An electron and a repulsive charge in a hard sphere with a field gradient and a magnetic field

In atomic units and without spin, H = ½(p + A)² + 1/r + 0.6(2z² − x² − y²), with A = 2(−y, x, 0), in the continuum ball r < 2, with ψ = 0 at its wall. Enclose E, the lowest level with L_z = −2 and odd parity in z. Levels are counted within that sector.

Bounds are rounded outwards (lower ones and floors down, upper ones up). Gaps come from the printed numbers.

Split off U = 0.6(2z² − x² − y²) + 2(x² + y²), which is at least −2.4 in the ball. The rest, including 2L_z, separates, and local energies bound its first levels:
level | orbital | at least | with U = −2.4
1 | 4f | 2.858 | 0.458
2 | 6h | 7.634 | 5.234
3 | 5f | 10.490 | 8.090
4 | 8k | 13.644 | 11.244

Try f = r³(2 − r)Y(3, −2), where Y(ℓ, m) are normalized spherical harmonics with Condon–Shortley signs.
  (2z² − x² − y²)Y(3, −2) = r²[(2√11/11)Y(5, −2)], and ⟨r²⟩ = 30/13.
  (x² + y²)Y(3, −2) = r²[(2/3)Y(3, −2) − (2√11/33)Y(5, −2)], and ⟨r²⟩ = 30/13.
With ⟨½p²⟩ = 55/8 and ⟨1/r⟩ = 11/16, E ≤ 6.875 + 0.6875 − 4 + 40/13 ≤ 6.640, and the variance is 29.17. Temple's bound E ≥ ⟨H⟩ − variance/(ρ − ⟨H⟩) needs a floor ρ under level 2 but above ⟨H⟩, and 5.234 is too low.

To raise it, replace U by sU − 2.4(1 − s), so that every level rises with s. A floor ρ for one level then stays valid at larger s. There, each negative root of (H − ρ)v = μ(H − ρ)²v in a basis gives a floor ρ + 1/μ for one of the levels below (Lehmann). With 56 polynomials, and each s chosen beforehand from their Ritz values:
s | floor used | new floors, from level 1 | seconds, given the matrices
0.65 | 11.244 for level 4 | 3.686, 8.676, 11.055 | 0.005
1 | 11.055 for level 3 | 5.386, 10.507 | 0.004
With ρ = 10.507 as the floor for level 2, the single function f gives about 6.6394 − 29.17/3.868, so E ≥ −1.0. Two orthogonal functions, each normalized, do better:
function | row of H | row of H² | coefficient
r³(2 − r)Y(3, −2) | 6.6394, 3.6472 | 73.254, 148.090 | 15
r³(2 − r)(r − 3/2)Y(3, −2) | 3.6472, 16.2708 | 148.090, 542.148 | −4
That mixture has ⟨H⟩ ≈ 1316.5338/241 ≈ 5.4628, ⟨H²⟩ ≈ 7385.718/241 ≈ 30.646 and variance 0.804, so 5.30 ≤ E ≤ 5.47.

Lehmann's lower bound is Temple's for the best mixture. Here it and Ritz's upper bound use polynomials in r, x, y and z that vanish at the wall, and Δ ≈ 5.12 is the distance to level 2.
degree | functions | Lehmann from 10.507 | Ritz | gap/Δ | seconds, given the matrices
4 | 1 | −1.0 | 6.7 | 1.5 | 0.005
5 | 2 | 5.30 | 5.42 | 0.023 | 0.005
6 | 4 | 5.356 | 5.396 | 0.0078 | 0.004
7 | 6 | 5.3809 | 5.3875 | 0.0013 | 0.006
8 | 9 | 5.38658 | 5.38679 | 4.1e-5 | 0.005
10 | 16 | 5.38676102 | 5.38676142 | 7.8e-8 | 0.006
The first floor, 5.234, is below E itself.

The best function has ⟨2z² − x² − y²⟩ ≈ 0.0355 (f has 0) and ⟨x² + y²⟩ ≈ 1.20 (f has 1.54), and its largest weights are 0.99977 on Y(3, −2) and 2.3e-4 on Y(5, −2) (uncertified).

Scaling the applied fields:
factor | steps in s | level 2's floor before | after | lower | upper
0.1 | 0 | 10.994 | 10.994 | 6.48375 | 6.48376
0.3 | 1 | 9.714 | 10.781 | 5.88999 | 5.89000
0.7 | 1 | 7.154 | 9.865 | 5.32160 | 5.32161
1 | 2 | 5.234 | 10.507 | 5.38676 | 5.38677
1.3 | 2 | 3.314 | 11.022 | 5.78073 | 5.78074